A ground-state bootstrap for a spin-½ chain of period two with XXZ, ZYY and Z terms

Each cell n ∈ ℤ has two spins ½, with Pauli matrices (Xₙ, Yₙ, Zₙ) and (X′ₙ, Y′ₙ, Z′ₙ), and

H = Σₙ [−X′ₙXₙ₊₁Z′ₙ₊₁ + 0.5 Z′ₙYₙ₊₁Y′ₙ₊₁ − Zₙ].

Without a trial state, bound ⟨Zₙ⟩ and the energy per cell, e, in every translation-invariant ground state.

Bounds are rounded outwards (lower ones down, upper ones up). Widths and percentages come from the printed bounds.

A ground state is stationary and no local operator A can lower its energy, so ⟨[H, A]⟩ = 0 and ⟨A†[H, A]⟩ ≥ 0. For example,

[H, Xₙ] = 2i(−Yₙ − 0.5Z′ₙ₋₁ZₙY′ₙ),
[H, Zₙ] = 2i(X′ₙ₋₁YₙZ′ₙ + 0.5Z′ₙ₋₁XₙY′ₙ),
[H, X′ₙ] = 2i(−X′ₙ₋₁XₙY′ₙ − 0.5Z′ₙ₋₁YₙZ′ₙ + 0.5Y′ₙYₙ₊₁Y′ₙ₊₁),
[H, Z′ₙ] = 2i(0.5Z′ₙ₋₁YₙX′ₙ + Y′ₙXₙ₊₁Z′ₙ₊₁).

A semidefinite program over locally translation-invariant density matrices on five spins (ordered 1, 1′, 2, …) gives only ⟨Zₙ⟩ ≥ −1. Each line adds one equation, or the real part of one inequality, rescaled and with its strings translated to the origin. It was picked for its gain and brevity, from up to 12 violated ones tried at that step. Its value at the previous optimum and the program's new bound follow. Any last steps that gained almost nothing are left out.
- A = X₁ + iY₁: ⟨4Z₁ + 2X′₁X₂Z′₂ − Z′₁Y₂Y′₂⟩ ≥ 4 (was −4.00), and now ⟨Zₙ⟩ ≥ 0.523.

Starting afresh from e ≤ 1.501:
- A = Y′₁X₂ + 2iY′₁Y₂: ⟨5Z₁ + 6X′₁X₂Z′₂ − 2Z′₁Y₂Y′₂ − 4X′₁X₂Z′₂Z₃⟩ ≥ 4 (was −9.78), and now e ≤ 0.031.
- A = X₁ + iY₁: ⟨4Z₁ + 2X′₁X₂Z′₂ − Z′₁Y₂Y′₂⟩ ≥ 4 (was −0.53), and now e ≤ −0.999.
No short condition was found that clearly improves ⟨Zₙ⟩ ≤ 1.

The state may be averaged over complex conjugation and over the Pauli strings that commute with H, which settles many equations. With the remaining ones that fit the window (for single strings A within it), and the inequalities of all A on k adjacent spins, the bounds are as follows. Widths are those of e, relative to the estimate |e| ≈ 1.41185 from the trial state below.

spins | k | equations | ⟨Zₙ⟩ | e | width / |e| | time
4 | 1 | 0 | 0.568 to 1 | −1.501 to −0.999 | 36% | 0.1 s
5 | 2 | 0 | 0.568 to 1 | −1.501 to −0.999 | 36% | 0.2 s
6 | 3 | 9 | 0.764 to 0.807 | −1.418 to −1.402 | 1.1% | 0.3 s
7 | 4 | 18 | 0.776 to 0.801 | −1.41404 to −1.4059 | 0.58% | 1 s

A matrix-product state of bond dimension 32 has ⟨Zₙ⟩ = 0.7910 and proves e ≤ −1.41185. On seven spins:

conditions | ⟨Zₙ⟩
equations only | −0.802 to 0.802
equations, k = 1 | 0.681 to 0.802
equations, k = 2 | 0.681 to 0.802
equations, k = 3 | 0.771 to 0.801
equations, k = 4 | 0.776 to 0.801
e ≤ −1.41185 only | 0.746 to 0.816
equations, k = 4, e ≤ −1.41185 | 0.777 to 0.794

The interval from commutators, of width 0.025, is 2.8 times narrower than the one from the trial energy, of width 0.070. On seven spins positivity alone gives e ≥ −1.41487, and commutators raise that to −1.41404, closing about 27% of its gap to −1.41185. Without a trial state, the best bounds are 0.776 ≤ ⟨Zₙ⟩ ≤ 0.801 and −1.41404 ≤ e ≤ −1.4059. They come from the first table's row for seven spins. The programs' certificates are not printed.